Temple's bound for Li₂H₅¹⁰⁺ as a piece of the face-centred cubic lattice

Nuclei 1–7, of charges 1, 3, 1, 1, 3, 1, 1, are fixed at (0,0,1), (0,1,0), (0,1,2), (1,1,1), (2,0,1), (2,1,0) and (2,2,1), in units of 1.5/√2. An electron in ℝ³, at distances r₁, …, r₇ from them, has H = −½Δ − 1/r₁ − 3/r₂ − 1/r₃ − 1/r₄ − 3/r₅ − 1/r₆ − 1/r₇ in atomic units. We enclose its ground energy E from a trial function's mean ⟨H⟩ and variance σ².

Bounds are rounded outwards (lower ones down, upper ones up), and gaps come from the printed numbers. Each basis's ⟨H⟩ and Eckart's numerator are rounded up, and ρ and Eckart's denominator down.

The point group C₂ makes the sites within {1,6}, {2,5} and {3,7} equivalent. The distances, which the sums use unrounded, are
site | to 1 | to 2 | to 3 | to 4 | to 5 | to 6 | to 7 | others' charge/distance, summed | ⟨H⟩ in its 1s orbital
1 | 0 | 1.5 | 1.5 | 1.5 | 2.12 | 2.60 | 3 | 5.47 | −5.48
2 | 1.5 | 0 | 2.12 | 1.5 | 2.60 | 2.12 | 2.60 | 3.82 | −8.31
3 | 1.5 | 2.12 | 0 | 1.5 | 2.60 | 3 | 2.60 | 4.62 | −4.86
4 | 1.5 | 1.5 | 1.5 | 0 | 1.5 | 1.5 | 1.5 | 6.67 | −6.34

The ground state has no node, so the group leaves it unchanged, and all trial functions below are invariant too. If ρ is at most the next level of that symmetry, then ⟨(H−E)(H−ρ)⟩ ≥ 0, so E ≥ ⟨H⟩ − σ²/(ρ − ⟨H⟩) once ⟨H⟩ < ρ. Birman–Schwinger with N Sturmian shells on each of the 7 sites and a bounded tail certifies these floors under the first three such levels:
N | lowest | second | third | time
2 | −16.1 | −9.58 | −9.38 | 50 ms
4 | −10.7 | −6.99 | −5.65 | 70 ms
6 | −9.19 | −6.72 | −5.39 | 0.2 s
8 | −8.77 | −6.61 | −5.35 | 1.0 s
10 | −8.617 | −6.557 | −5.333 | 4.4 s
So take ρ = −6.56.

As a first trial function u, add up
2e^(−0.8rᵢ²) + 10e^(−6rᵢ²) for i = 2,5;
e^(−0.8r₄²).
With T = −½Δ and V = T − H, normalized u has ⟨T⟩ = 3.62, ⟨V⟩ = 11.74, ‖Tu‖² = 42.9, 2⟨Tu,Vu⟩ = 140.7 and ⟨V²⟩ = 187.8. So ⟨H⟩ is in [−8.12, −8.11] and σ² = ‖Hu‖² − ⟨H⟩² ≈ 42.9 − 140.7 + 187.8 − 65.8, from unrounded integrals, is at most 24.2, which gives E ≥ −8.12 − 24.2/1.55 ≥ −23.8.

Now give each site Gaussians with exponents 0.15×2.5ʲ, j = 0–31 for s, 1–10 for p, 1–6 for d and 2–4 for f, and keep their combinations of that symmetry; the interval integrals take 43 s. Temple uses the Ritz vector, and Lehmann's bound is Temple's maximized over the basis, which grows in j or in angular momentum, whichever gives the smaller σ². The split is the percentage of σ² within 0.05 of a site, from 0.05 to 0.5, and beyond 0.5 (uncertified).
basis | size | ⟨H⟩ | σ² ≤ | split | Temple | Lehmann | its gap/(−E)
s, j≤3 | 16 | −7.921 | 15.1 | 39/52/9 | −19.02 | −11.70 | 45%
sp, j≤3 | 46 | −8.002 | 14.3 | 41/52/7 | −17.92 | −10.24 | 26%
sp, j≤6 | 88 | −8.439 | 14.6 | 88/12/<1 | −16.21 | −9.31 | 10%
sp, j≤10 | 144 | −8.456 | 3.07 | 99/1/<1 | −10.08 | −8.82 | 4.3%
sp, j≤15 | 164 | −8.456 | 0.336 | 95/1/4 | −8.64 | −8.58 | 1.5%
sp, j≤20 | 184 | −8.4566 | 0.0489 | 69/7/24 | −8.483 | −8.481 | 0.29%
sp, j≤25 | 204 | −8.45661 | 0.0192 | 20/17/63 | −8.4668 | −8.4650 | 0.099%
spd, j≤25 | 312 | −8.45788 | 0.00419 | 80/5/15 | −8.4601 | −8.4600 | 0.025%
spd, j≤31 | 336 | −8.457883 | 0.00112 | 24/18/58 | −8.45848 | −8.45838 | 0.0059%
spdf, j≤31 | 408 | −8.457913 | 0.000395 | 56/11/33 | −8.45813 | −8.45812 | 0.0024%
In the last row Temple's bound is 0.000395/1.90 ≈ 0.00021 under ⟨H⟩, and beats the Sturmian floor −8.617.

Raising the top exponent from 1431 to 139698 divides σ² by 9.1 and lifts Temple's bound by 1.4, while the unrounded ⟨H⟩ moves by 8×10⁻⁵. A missing cusp costs variance in proportion to (charge × ψ)² at the site. The best ψ has |ψ| = 0.086 at {1,6}, |ψ| = 1.9 at {2,5}, |ψ| = 0.020 at {3,7} and |ψ| = 0.22 at {4}, which, counting every site, predicts shares of <1%, 100%, <1% and <1%; within 0.05 of the sites, the row sp, j≤10 has <1%, 100%, <1% and <1%. In the row sp, j≤6, Lehmann's vector cuts Temple's error, measured from −8.457913, 9.1-fold although only 28% of it is the wanted state; 72% is the last row's second Ritz state, at −6.50.

Leaving out some of the 408 functions moves the two unrounded bounds as follows:
left out | ⟨H⟩ rises by | Lehmann falls by
j>10 | 8.1×10⁻⁵ | 0.30
exponents up to 0.375 | 2.6×10⁻⁵ | 9.3×10⁻⁵
p | 0.0043 | 0.022
d | 0.00074 | 0.0033
f | 3.0×10⁻⁵ | 0.00026
those on {1,6} | 0.00044 | 0.0036
those on {2,5} | 0.77 | 0.61
those on {3,7} | 3.3×10⁻⁵ | 0.00029
those on {4} | 0.0016 | 0.0037

The second level's floor from N = 2, −9.58, is under E itself and can't serve as ρ. With ρ = −6.99 from N = 4, Temple's last gap would be 0.00027 in place of 0.00021. Ignoring symmetry, ρ couldn't exceed the first excited level, about −8.343 (uncertified), which would widen the gap at least 16-fold. Lehmann's method with two levels under ρ = −5.34 gives E ≥ −8.45804. Its floor for the second level of this symmetry, with the second Ritz value, puts that level in [−6.49728, −6.49707], which is [1.96063, 1.96097] above E. By Eckart's inequality, at most (⟨H⟩ − E)/(ρ − E) ≤ 0.00013/1.89 ≤ 6.9×10⁻⁵ of the last Ritz vector's squared norm lies outside the true state. Altogether −8.45804 ≤ E ≤ −8.457913.